Ground-state bootstrap of two coupled Kerr oscillators with one- and three-photon driving

Bosonic modes a and b have, with no cut-off on the number of quanta,
  H = a†²a² + a†a − 0.25(a†³ + a³) + 2b†²b² − (b† + b) + 2(a†b + b†a) − (a†²b² + b†²a²).
Bound its lowest eigenvalue E₀ on both sides.

Bounds, including derived ones, are rounded outwards (lower ones down, upper ones up). Widths and growth factors come from the printed numbers.

Means are taken in a ground state, averaged over complex conjugation, so they are real. The equations of motion are
  [a, H] = 2a†a² − 2a†b² − 0.75a†² + a + 2b
  [b, H] = −2b†a² + 4b†b² + 2a − 1
Stationarity, ⟨[O, H]⟩ = 0, gives
  O = a: 2⟨a†a²⟩ − 2⟨b†²a⟩ − 0.75⟨a²⟩ + ⟨a⟩ + 2⟨b⟩ = 0
  O = b: −2⟨b†a²⟩ + 4⟨b†b²⟩ + 2⟨a⟩ − 1 = 0
  O = a²: 4⟨a†a³⟩ − 4⟨a†ab²⟩ − 1.5⟨a†a²⟩ + 4⟨a²⟩ + 4⟨ab⟩ − 2⟨b²⟩ − 1.5⟨a⟩ = 0
  O = a†b: −4⟨a†b†a²⟩ + 6⟨b†²ab⟩ + 0.75⟨a²b⟩ + 2⟨a†a⟩ − ⟨b†a⟩ − 2⟨b†b⟩ − ⟨a⟩ = 0
  O = ab: −2⟨b†a³⟩ + 2⟨a†a²b⟩ + 4⟨b†ab²⟩ − 2⟨b†³a⟩ − 0.75⟨b†a²⟩ + 2⟨a²⟩ + ⟨ab⟩ + 2⟨b²⟩ − ⟨a⟩ = 0
No operator lowers the ground energy, so ⟨O†[H, O]⟩ ≥ 0:
  O = a: −2⟨a†²a²⟩ + 2⟨b†²a²⟩ + 0.75⟨a³⟩ − ⟨a†a⟩ − 2⟨b†a⟩ ≥ 0
  O = a†: 2⟨a†²a²⟩ − 2⟨b†²a²⟩ − 0.75⟨a³⟩ + 5⟨a†a⟩ + 2⟨b†a⟩ + 1 ≥ 0
  O = b: 2⟨b†²a²⟩ − 4⟨b†²b²⟩ − 2⟨b†a⟩ + ⟨b⟩ ≥ 0
  O = b†: −2⟨b†²a²⟩ + 4⟨b†²b²⟩ + 2⟨b†a⟩ + 8⟨b†b⟩ − ⟨b⟩ ≥ 0
  O = a†a: 4⟨b†²a²⟩ + 2.25⟨a³⟩ − 2⟨b†a⟩ ≥ 0
  O = a†b: 2⟨a†b†²a³⟩ + 2⟨a†²b†a²b⟩ − 2⟨b†³a²b⟩ − 4⟨a†b†²ab²⟩ − 0.75⟨b†a³b⟩ − 2⟨a†b†a²⟩ + 2⟨b†²a²⟩ + 5⟨a†b†ab⟩ + 2⟨b†²ab⟩ − 4⟨b†²b²⟩ + ⟨a†ab⟩ − 2⟨b†a⟩ + ⟨b†b⟩ + ⟨b⟩ ≥ 0

By themselves, squares O†O with O above degree 2 add nothing, since their leading terms can't cancel. They count in the rows that impose both ⟨O†O⟩ ≥ 0 and ⟨O†[H, O]⟩ ≥ 0. The table has the least and greatest ⟨H⟩ that the constraints allow, for all O up to a degree, from exactly checked semidefinite duals. The width between them is relative to 0.276, the best upper bound's gain over the best coherent state, whose energy is about −6.113.

constraints | free moments | lower | upper | width | seconds
squares only | 37 | −6.926 | none | — | 0.05
both, degree 2 | 61 | −6.843 | −0.490 | 23 | 0.2
both, degree 3 | 139 | −6.409 | −1.595 | 17 | 2
both, degree 4 | 253 | −6.388677 | −4.527 | 6.7 | 27

A trial state with 30 oscillator states a mode gives E₀ ≤ −6.388649. With constraints left out at degree 3, each bound's distance from the opposite end of the best interval, [−6.388677, −6.388649], grows by the factor in brackets:

restriction | lower | upper
O above degree 2 only annihilates | −6.600 (×10) | −0.764 (×1.2)
O above degree 2 has at most one creation operator | −6.488 (×4.9) | −0.909 (×1.1)
no O above degree 2 mixes modes | −6.511 (×6.0) | −0.647 (×1.2)
⟨O†[H, O]⟩ ≥ 0 only to degree 2, stationarity kept | −6.421 (×1.6) | −1.021 (×1.1)
⟨O†O⟩ only to degree 2 | −6.718 (×16) | −1.033 (×1.1)

With ⟨H⟩ at most the trial state's energy, the constraints bound other means, beside uncertified values.

mean of | certified at degree 3 | an optimum with squares only
a†a | [3.22, 3.33] | 3.55
b†b | [2.400, 2.453] | 2.54
a†²a² | [9.93, 10.68] | 11.25
a† + a | [−2.24, −2.13] | −2.22
a†² + a² | [−1.94, −1.51] | −1.85
a†b + b†a | [−5.70, −5.54] | −5.98
a†b† + ab | [1.03, 1.42] | 1.34
a†b†ab | [7.26, 7.74] | 8.22

The best coherent state, rounded to a = −1.1 − 1.5i and b = 0.9 + 1.2i, gives E₀ ≤ −6.016. The ratio ⟨a†²a²⟩/⟨a†a⟩² is in [0.89, 1.04], which doesn't decide between bunching and antibunching.